Handy–Bessis bounds for the asymmetric double well x⁸ + x⁷ + 0.1x²

A particle on the whole line has H = p² + V, with V = x⁸ + x⁷ + 0.1x² and ħ = 2m = 1. V has a local minimum of 0 at x = 0; a local minimum of 0.0221 at x ≈ −0.798; a local maximum of 0.0251 at x ≈ −0.637. Bound the lowest level, E₀.

Bounds, including derived ones, are rounded outwards (lower ones down, upper ones up). Widths come from the printed numbers.

The lowest state has no node, so μₜ = ∫xᵗψ dx are the moments of a positive measure. For a test function h, (H − E)h = R with
  R = −h″ + (x⁸ + x⁷ + 0.1x² − E)h.
At E = E₀, ∫Rψ dx = 0. Taking h = xᵗ gives
  μₜ₊₈ + μₜ₊₇ + 0.1μₜ₊₂ − Eμₜ − t(t − 1)μₜ₋₂ = 0
With μ₀ = 1, in terms of E, μ₁, μ₂, μ₃, μ₄, μ₅ and μ₇,
  μ₈ = E − 0.1μ₂ − μ₇
  μ₉ = −E + Eμ₁ + 0.1μ₂ − 0.1μ₃ + μ₇
  μ₁₀ = 2 + E − Eμ₁ − 0.1μ₂ + Eμ₂ + 0.1μ₃ − 0.1μ₄ − μ₇
  μ₁₁ = −2 − E + 6μ₁ + Eμ₁ + 0.1μ₂ − Eμ₂ − 0.1μ₃ + Eμ₃ + 0.1μ₄ − 0.1μ₅ + μ₇

Their Hankel matrix must be positive. For instance,
  μ₆μ₈ − μ₇² = Eμ₆ − 0.1μ₂μ₆ − μ₆μ₇ − μ₇² ≥ 0
Where that fails, some h has R > 0, which the integral above forbids at E₀. At E = 0.7,
  h = x⁴ + 0.7x³ − 8x² − 3x + 18
  h″ = 12x² + 4.2x − 16
  R = x¹² + 1.7x¹¹ − 7.3x¹⁰ − 11x⁹ + 15x⁸ + 18x⁷ + 0.1x⁶ + 0.07x⁵ − 1.5x⁴ − 0.79x³ − 4.6x² − 2.1x + 3.4
R is positive, with minimum 0.19 at x ≈ −0.978. As h > 0 too, the local energy E + R/h exceeds E, and E₀ > 0.7 (Barta).
At E = 1.6,
  h = x⁶ − 14x⁴ − 3x³ + 70x² + 14x − 90
  h″ = 30x⁴ − 168x² − 18x + 140
  R = x¹⁴ + x¹³ − 14x¹² − 17x¹¹ + 67x¹⁰ + 84x⁹ − 75.9x⁸ − 90x⁷ − 3x⁶ − 0.3x⁵ − 0.6x⁴ + 6.2x³ + 47x² − 4.4x + 4
R is positive, with minimum 3.6 at x ≈ 1.05. Here h changes sign at x ≈ −1.54 and 1.24. Kept only where h < 0, so that hR < 0, the test function is a trial state of energy below E, so E₀ < 1.6.
The table has the best bounds found as more moments are used, each with an exactly checked h. Diagonalization guides the search for E. The interval's width is relative to the first excitation energy, E₁ − E₀ ≈ 3.31.

moments up to | matrix size | E₀ | width | seconds
x⁸ | 5 | ≥ −0.1 | — | 0.02
x¹⁰ | 6 | ≥ −0.1 | — | 0.03
x¹² | 7 | ≥ 0.81 | — | 0.04
x¹⁴ | 8 | [1.05, 1.44] | 0.12 | 0.05
x¹⁶ | 9 | [1.05, 1.25] | 0.060 | 0.06
x²⁰ | 11 | [1.131, 1.177] | 0.014 | 0.09
x²⁴ | 13 | [1.141, 1.1517] | 0.0032 | 0.1
x²⁸ | 15 | [1.14979, 1.1515] | 5.2×10⁻⁴ | 0.2
x³² | 17 | [1.14981, 1.15013] | 9.7×10⁻⁵ | 0.3
x⁴⁰ | 21 | [1.1500585, 1.1500660] | 2.3×10⁻⁶ | 0.5

Any positive factor may multiply both the measure and the test function, which changes the recursion. With moments up to x¹⁴, and factors scaled to the diagonalized state's size:

factor | E₀ | width
exp(−0.3x²) | [1.00, 1.52] | 0.16
exp(−0.8x²) | [0.81, 1.33] | 0.16
exp(−2x²) | [0.90, 1.57] | 0.20
exp(−0.2x⁴) | [0.85, 1.28] | 0.13
exp(−0.5x⁴) | [−1.3, 1.32] | 0.79
exp(−x⁴) | ≤ 1.61 | —

None of these factors narrows the interval.

Let E* be the lowest level for V = x⁸ + x⁷ + 0.05x². With test functions h,
  R = −h″ + (x⁸ + x⁷ + 0.05x² − E)h
  μₜ₊₈ + μₜ₊₇ + 0.05μₜ₊₂ − Eμₜ − t(t − 1)μₜ₋₂ = 0
  μ₈ = E − 0.05μ₂ − μ₇
  μ₉ = −E + Eμ₁ + 0.05μ₂ − 0.05μ₃ + μ₇
  μ₁₀ = 2 + E − Eμ₁ − 0.05μ₂ + Eμ₂ + 0.05μ₃ − 0.05μ₄ − μ₇
At E = 1,
  h = x⁶ + x⁵ + 2x⁴ + 1.5x³ − 35x² − 12x + 69
  h″ = 30x⁴ + 20x³ + 24x² + 9x − 70
  R = x¹⁴ + 2x¹³ + 3x¹² + 3.5x¹¹ − 33.5x¹⁰ − 47x⁹ + 57.05x⁸ + 69.05x⁷ − 0.9x⁶ − 0.925x⁵ − 33.75x⁴ − 22.1x³ + 14.45x² + 3x + 1
R is positive, with minimum 0.50 at x ≈ 0.692. Also h > 0, so E* > 1.
At E = 1.6,
  h = x⁶ − 14x⁴ − 3x³ + 70x² + 14x − 90
  h″ = 30x⁴ − 168x² − 18x + 140
  R = x¹⁴ + x¹³ − 14x¹² − 17x¹¹ + 67x¹⁰ + 84x⁹ − 75.95x⁸ − 90x⁷ − 2.3x⁶ − 0.15x⁵ − 4.1x⁴ + 5.5x³ + 51.5x² − 4.4x + 4
R is positive, with minimum 3.9 at x ≈ 0.0424. Here h changes sign at x ≈ −1.54 and 1.24, so E* < 1.6.
Moments up to x⁴⁰ put E* in [1.1341141, 1.1341218], and E* − E₀ in [−0.0159519, −0.0159367].